The three lowest ¹D° levels of O⁶⁺, with the repulsion screened at κ = 2

Two electrons move in continuous space around a fixed nucleus of charge 8. In atomic units,
H = p₁²/2 + p₂²/2 − 8/r₁ − 8/r₂ + exp(−2r₁₂)/r₁₂.
The ¹D° sector has L = 2, odd parity and symmetry in the positions of 1 and 2. It has no s orbitals, so its continuum starts at E∞ = −8, the 2p energy of O⁷⁺. Enclose its lowest levels E₁ ≤ E₂ ≤ E₃, relative to the binding energies Bₖ = E∞ − Eₖ, taking the bound on E₄ from a homotopy.

Bounds and the final ranges are rounded outwards (lower ends down, upper ends up), but Ritz values along the path to the nearest. Gaps, shortfalls and margins come from the printed numbers, unless stated otherwise.

The start. Dropping exp(−2r₁₂)/r₁₂ leaves the hydrogenic H(0), whose lowest ¹D° levels are at least −11.556 (2p3d), −10.000 (2p4d), −9.280 (2p5d), −8.889 (2p6d), −8.654 (2p7d), −8.500 (2p8d), −8.396 (2p9d), −8.320 (2p10d), −8.265 (2p11d) and −8.223 (2p12d).

The homotopy. H(t) = H(0) + t × exp(−2r₁₂)/r₁₂ increases with t, so a lower bound on a level holds for all later t. Each step picks a t at which level j is still under the known bound ρ on level j + 1, and bounds level j by Temple's inequality, Eⱼ ≥ ⟨H⟩ − σ²/(ρ − ⟨H⟩), for a function of 170 terms with variance σ². It starts from H(0)'s level 5, and rounds each bound down:
t | known | ⟨H(t)⟩ | σ² | new
1 | E₅ ≥ −8.654 | −8.8823 | 2.13e-6 | E₄ ≥ −8.883
So the index falls from 5 to 4, and that level's Ritz value at t = 1 is −8.882.

The lowest Ritz values along the path, in the homotopy's space of 170 terms:
t | E₁ | E₂ | E₃ | E₄
0 | −11.556 | −10.000 | −9.280 | −8.889
0.25 | −11.537 | −9.994 | −9.277 | −8.887
0.5 | −11.518 | −9.988 | −9.274 | −8.886
0.75 | −11.500 | −9.982 | −9.271 | −8.884
1 | −11.482 | −9.975 | −9.268 | −8.882

Temple and Lehmann. Take the bound on E₄ as ρ = −8.883. No level lies between E₃ and ρ, so (H − E₃)(H + 8.883) ≥ 0. Any ψ with ⟨H⟩ < −8.883 and variance σ² then gives E₃ ≥ ⟨H⟩ − σ²/(−8.883 − ⟨H⟩). Temple's bound uses the third Rayleigh–Ritz function, and Lehmann's the function that maximizes the right-hand side, among
ψ = [Aw₂P(Ω) + Aw₁P(Ω − 2)] exp(−4r₁ − 1.8r₂) + Aw₂P(Ω − 2) exp(−6r₁ − 6r₂) + (1 ↔ 2),
where wⱼ = xⱼ + iyⱼ, A = w₁z₂ − z₁w₂, and each P(n) is any polynomial of degree n in r₁, r₂, r₁₂ (absent for n < 0). The table gives the Ritz upper bound, that function's variance, the two lower bounds, and the gap from Lehmann to Ritz.
Ω | terms | Ritz | σ² | Temple | Lehmann | gap/B₃ | seconds
1 | 4 | −5.4 | 12.3 | – | – | – | 0.06
2 | 12 | −9.208 | 0.217 | −9.88 | −9.50 | 0.23 | 0.2
3 | 28 | −9.2665 | 0.00998 | −9.293 | −9.2703 | 0.0030 | 0.4
4 | 55 | −9.26821 | 5.44e-4 | −9.2697 | −9.26844 | 1.8e-4 | 0.7
5 | 96 | −9.2682579 | 1.57e-5 | −9.268299 | −9.268283 | 2.0e-5 | 2
6 | 154 | −9.2682584 | 1.79e-6 | −9.2682631 | −9.2682613 | 2.3e-6 | 3
Up to Ω = 1 the Ritz value exceeds −8.883, so no lower bound is given. Interval arithmetic certifies −9.2682613 ≤ E₃ ≤ −9.2682584, and the upper bound gives the scale B₃ ≈ 1.268.

A certificate of 10 terms:
ψ = (1 − 0.691r₂ + 0.0222r₁₂ − 0.156r₂² − 0.0178r₂r₁₂ + 0.0928r₂³ + 0.00164r₂r₁₂²) Aw₂ exp(−4r₁ − 1.8r₂) + (−0.0221 + 0.00874r₂) Aw₁ exp(−4r₁ − 1.8r₂) + (0.298r₁₂) Aw₂ exp(−6r₁ − 6r₂) + (1 ↔ 2)
has ⟨H⟩ ≈ −9.26482 and σ² ≈ 0.00230. Subtracting 0.00230/0.38182 gives E₃ ≥ −9.2709, which is 0.0021 B₃ short of the upper bound. Refitting without each term in turn, with unrounded coefficients, multiplies the shortfall by 43, 11, 1.3, 3.5, 1.3, 68, 1.2, 1.5, 1.3, 1.5.

Where the slack in E₃ is. By quadrature, each range of the larger distance holds these shares of the Ritz function's probability and variance:
max(r₁, r₂) | probability at Ω = 5 | σ² at Ω = 2 | σ² at Ω = 5
below 0.2 | < 0.1% | 2.6% | 7.6%
0.2 to 1 | 4.7% | 74.2% | 54.8%
1 to 4 | 25.6% | 17.8% | 33.1%
4 to 10 | 69.7% | 5.4% | 4.4%
above 10 | < 0.1% | < 0.1% | 0.1%

Level 2. The lower bound on E₃, rounded down, now serves as ρ = −9.269, with
ψ = [Aw₂P(Ω) + Aw₁P(Ω − 2)] exp(−4r₁ − 2.3r₂) + Aw₂P(Ω − 2) exp(−6r₁ − 6r₂) + (1 ↔ 2).
Ω | terms | Ritz | σ² | Temple | Lehmann | gap/B₂ | seconds
1 | 4 | −9.86 | 0.280 | −10.34 | −10.33 | 0.24 | 0.06
2 | 12 | −9.97216 | 0.0203 | −10.002 | −9.9796 | 0.0038 | 0.2
3 | 28 | −9.97540 | 0.00104 | −9.9769 | −9.97580 | 2.0e-4 | 0.4
4 | 55 | −9.9754795 | 6.27e-5 | −9.975569 | −9.975536 | 2.9e-5 | 0.7
5 | 96 | −9.9754811 | 7.29e-6 | −9.975492 | −9.9754887 | 3.8e-6 | 1
6 | 154 | −9.97548125 | 8.58e-7 | −9.9754825 | −9.97548216 | 4.6e-7 | 3
At Ω = 2, by the unrounded values, Lehmann gives up about 0.0033 in ⟨H⟩ to cut σ² from 0.0203 to 0.00753. So −9.97548216 ≤ E₂ ≤ −9.97548125, and the upper bound gives the scale B₂ ≈ 1.975.

A certificate of 9 terms:
ψ = (1 − 0.363r₂ + 0.072r₁₂ − 0.134r₂² − 0.0295r₁₂² − 0.0426r₂³ − 0.0241r₂²r₁₂ − 0.000207r₁r₂r₁₂ + 0.0176r₂r₁₂²) Aw₂ exp(−4r₁ − 2.3r₂) + (1 ↔ 2)
has ⟨H⟩ ≈ −9.97490 and σ² ≈ 0.00116. Subtracting 0.00116/0.7059 gives E₂ ≥ −9.9766, which is 5.7e-4 B₂ short of the upper bound. Refitted without each term in turn, the shortfall grows by factors of 220, 15, 3.7, 2.6, 2.2, 2.9, 1.8, 1.0, 1.8.

What mattered for E₂. With the space at Ω = 5 restricted in one way at a time, the unrounded bounds lie this far from the unrounded Ritz value at Ω = 6, in units of B₂:
restriction | terms | Ritz above | Lehmann below
full space | 96 | 5.6e-8 | 3.8e-6
without exp(−6r₁ − 6r₂) | 76 | 3.6e-7 | 1.6e-5
no r₁₂ in P | 41 | 4.6e-5 | 0.0012
even powers of r₁₂ in P | 60 | 8.9e-6 | 5.3e-4
P linear in r₁₂ | 68 | 2.2e-6 | 1.3e-4
P quadratic in r₁₂ | 84 | 1.9e-7 | 1.5e-5
only the factor Aw₂ | 76 | 6.6e-8 | 4.1e-6

Level 1. The lower bound on E₂, rounded down, now serves as ρ = −9.98, with
ψ = [Aw₂P(Ω) + Aw₁P(Ω − 2)] exp(−4r₁ − 3r₂) + Aw₂P(Ω − 2) exp(−6r₁ − 6r₂) + (1 ↔ 2).
Ω | terms | Ritz | σ² | Temple | Lehmann | gap/B₁ | seconds
0 | 1 | −11.405 | 0.284 | −11.61 | −11.61 | 0.059 | 0.03
1 | 4 | −11.4801 | 0.01442 | −11.4898 | −11.4849 | 0.0014 | 0.05
2 | 12 | −11.482098 | 7.29e-4 | −11.48259 | −11.48240 | 8.7e-5 | 0.2
3 | 28 | −11.482123 | 1.16e-4 | −11.482201 | −11.482180 | 1.6e-5 | 0.4
4 | 55 | −11.4821257 | 2.09e-5 | −11.482140 | −11.482137 | 3.2e-6 | 0.7
5 | 96 | −11.4821260 | 3.31e-6 | −11.4821283 | −11.4821278 | 5.2e-7 | 2
So −11.4821278 ≤ E₁ ≤ −11.4821260, and the upper bound gives the scale B₁ ≈ 3.482.

A certificate of 8 terms:
ψ = (1 + 0.35r₂ + 0.13r₁₂ + 0.12r₂² − 0.022r₁r₂ + 0.024r₁r₁₂ − 0.058r₁₂² + 0.008r₁₂³) Aw₂ exp(−4r₁ − 3r₂) + (1 ↔ 2)
has ⟨H⟩ ≈ −11.482013 and σ² ≈ 4.58e-4. Subtracting 4.58e-4/1.502013 gives E₁ ≥ −11.48232, which is 5.6e-5 B₁ short of the upper bound. Refitted without each term in turn, the shortfall grows by factors of 980, 39, 9.8, 9.7, 1.6, 1.7, 3.8, 1.9.

Uncertified moments of three trial functions for E₁, where a cusp is the mean logarithmic slope of ψ/A at contact:
function | Ritz, Ω = 2 | Lehmann, Ω = 2 | Ritz, Ω = 5
⟨r₁⟩ = ⟨r₂⟩ | 0.9840 | 0.9810 | 0.9842
⟨r₁₂⟩ | 1.546 | 1.541 | 1.547
⟨1/r₁₂⟩ | 0.7321 | 0.7342 | 0.7321
cusp in r₁ (Kato's value: −4) | −3.999 | −4.000 | −3.999

What the starting level buys:
start at t = 0 | steps in t | E₄ ≥ | margin over E₃'s upper bound, in B₃
E₄ ≥ −8.889 | none | −8.889 | 0.30
E₅ ≥ −8.654 | 1 | −8.883 | 0.30
E₆ ≥ −8.5 | 1, 1 | −8.883 | 0.30
E₇ ≥ −8.396 | 1, 1, 1 | −8.883 | 0.30
E₈ ≥ −8.32 | 1, 1, 1, 1 | −8.883 | 0.30
E₉ ≥ −8.265 | 1, 1, 1, 1, 1 | −8.883 | 0.30
E₁₀ ≥ −8.223 | 1, 1, 1, 1, 1, 1 | −8.883 | 0.30

What follows. One unit of energy is about 27.211 eV, and the approximate values come from the lower ends. The last 2 columns show how far each lower bound falls short of the best upper one, divided by that level's scale.
k | Bₖ | ≈ Bₖ in eV | H(0) | Lehmann
1 | 3.4821260 to 3.4821278 | 94.8 | 0.021 | 5.2e-7
2 | 1.97548125 to 1.97548216 | 53.8 | 0.012 | 4.6e-7
3 | 1.2682584 to 1.2682613 | 34.5 | 0.0093 | 2.3e-6
The fourth ¹D° level is bound by at most 0.89.